Is there a gap in a qubit chain with the moves 0011 ↔ 1010 and 0110 ↔ 1100?

Each site of an infinite chain has the states |0⟩, |1⟩, and H = Σhᵢ, where hᵢ acts on 4 consecutive sites as P₁ + P₂ + P₃, with orthogonal projectors on
P₁: |0011⟩ + 2|1010⟩
P₂: |0110⟩ − 3|1100⟩
P₃: |1111⟩
Bound Δ, the infimum of the positive spectrum over all finite defects and domain walls between zero-energy states.

All bounds are rounded outwards (lower ones down, upper ones up).

The moves conserve the count N(1). Up to period 3, the repeating patterns on which no term acts are 0 and 001.

Upper bounds. H maps a finite defect in such patterns only to other shapes and positions of it, and any positive level among these is at least Δ (z is the Bloch phase per step, tried at ±1). A search of hundreds of defects for low levels gave these examples:
- …000 11 000… and …000 101 000… form a closed class, which travels in steps of 1. On it 10H = [[12−3z−3z⁻¹,4], [4,8]]. At z = 1 the lowest level is (7 − √17)/10 ≤ 0.2877.
- …001001 1 010010… reaches more than 1000 shapes. Keeping 3, 10, 40, 200, 1000 of them, always adding the narrowest neighbour (widths up to 3, 6, 8, 10, 12), and minimizing ⟨H²⟩/⟨H⟩, which ignores zero modes, gives Δ ≤ 0.188, 0.176, 0.176, 0.175, 0.175, the last at z = −1.

On 5 sites, h₁+h₂ splits the strings on which it acts into connected classes:
00011 01010 (and 4 more with this spectrum): [[1,2], [2,4]]/5, eigenvalues 0, 1
00110 01100 10100 11000: [[3,−3,4,0], [−3,10,0,−3], [4,0,8,0], [0,−3,0,9]]/10, characteristic polynomial x(x − 1)(100x² − 200x + 89), eigenvalues 0, (10 − √11)/10, 1, (10 + √11)/10
01111 (and 1 more with this spectrum): 1
11111: 2

On 7 sites, h₁+h₂+h₃+h₄ has these lowest classes:
0001110 0100011 0101010 (and 1 more with this spectrum): [[1,0,2], [0,1,2], [2,2,8]]/5, eigenvalues 0, 1/5, 9/5
0010110 0011100 1000110 1001100 1010100 1011000 1101000 1110000: [[1,−3,0,0,0,0,0,0], [−3,11,0,0,4,0,0,0], [0,0,3,−3,4,0,0,0], [0,0,−3,12,0,−3,4,0], [0,4,4,0,16,0,0,0], [0,0,0,−3,0,10,0,−3], [0,0,0,4,0,0,8,0], [0,0,0,0,0,−3,0,9]]/10, eigenvalues 0, 0.0823, 0.514, 0.689, 1, …
the 9 strings connected to 0011011: eigenvalues 0, 0.0822, 0.462, 0.585, 0.889, …
0110110 0111100 1100110 1101100 1110100 1111000: [[2,−3,−3,0,0,0], [−3,19,0,0,0,0], [−3,0,12,−3,4,0], [0,0,−3,10,0,−3], [0,0,4,0,8,0], [0,0,0,−3,0,19]]/10, eigenvalues 0.0449, 0.548, 0.877, 1.57, …
1011011 1110011 1111010: [[1,−3,0], [−3,11,4], [0,4,18]]/10, characteristic polynomial (x − 1)(50x² − 100x + 1), eigenvalues (10 − 7√2)/10, 1, (10 + 7√2)/10
1101101 1111001: [[1,−3], [−3,19]]/10, characteristic polynomial 10x² − 20x + 1, eigenvalues (10 − 3√10)/10, (10 + 3√10)/10
1110110 1111100: [[1,−3], [−3,29]]/10, characteristic polynomial 5x² − 15x + 1, eigenvalues (15 − √205)/10, (15 + √205)/10

Lower bounds. Let εₘ be the least nonzero level of m consecutive terms with open ends. Terms more than 3 apart commute, so their products are ≥ 0, and ‖h‖ ≤ 1. Squaring the block and adding its translates, as Knabe did, then gives Δ ≥ (mεₘ − 3²)/(m − 3), which no length below makes positive. A semidefinite program also looks for a γ for which H² − γH splits into positive m-term pieces and positive distant products, so Δ ≥ γ.
m | largest matrix | εₘ ≥ | in the class of | unknowns in the program | γ | seconds
4 | 9 | 0.0100 | 1011011 | 53 | fails (≈ −0.67) | 0.1
5 | 19 | 0.00188 | 01101110 | 208 | fails (≈ −0.63) | 0.2
6 | 43 | 0.000713 | 000110110 | 814 | fails (≈ −0.19) | 0.8
7 | 83 | 0.00001 | 0000110110 | 3465 | fails (≈ −0.065) | 16
8 | 154 | 0.000008 | 00000010110 | – | not run | 0.3
9 | 299 | 0.0000009 | 000000100110 | – | not run | 0.7

So Δ ≤ 0.175, and none of these lower bounds is positive.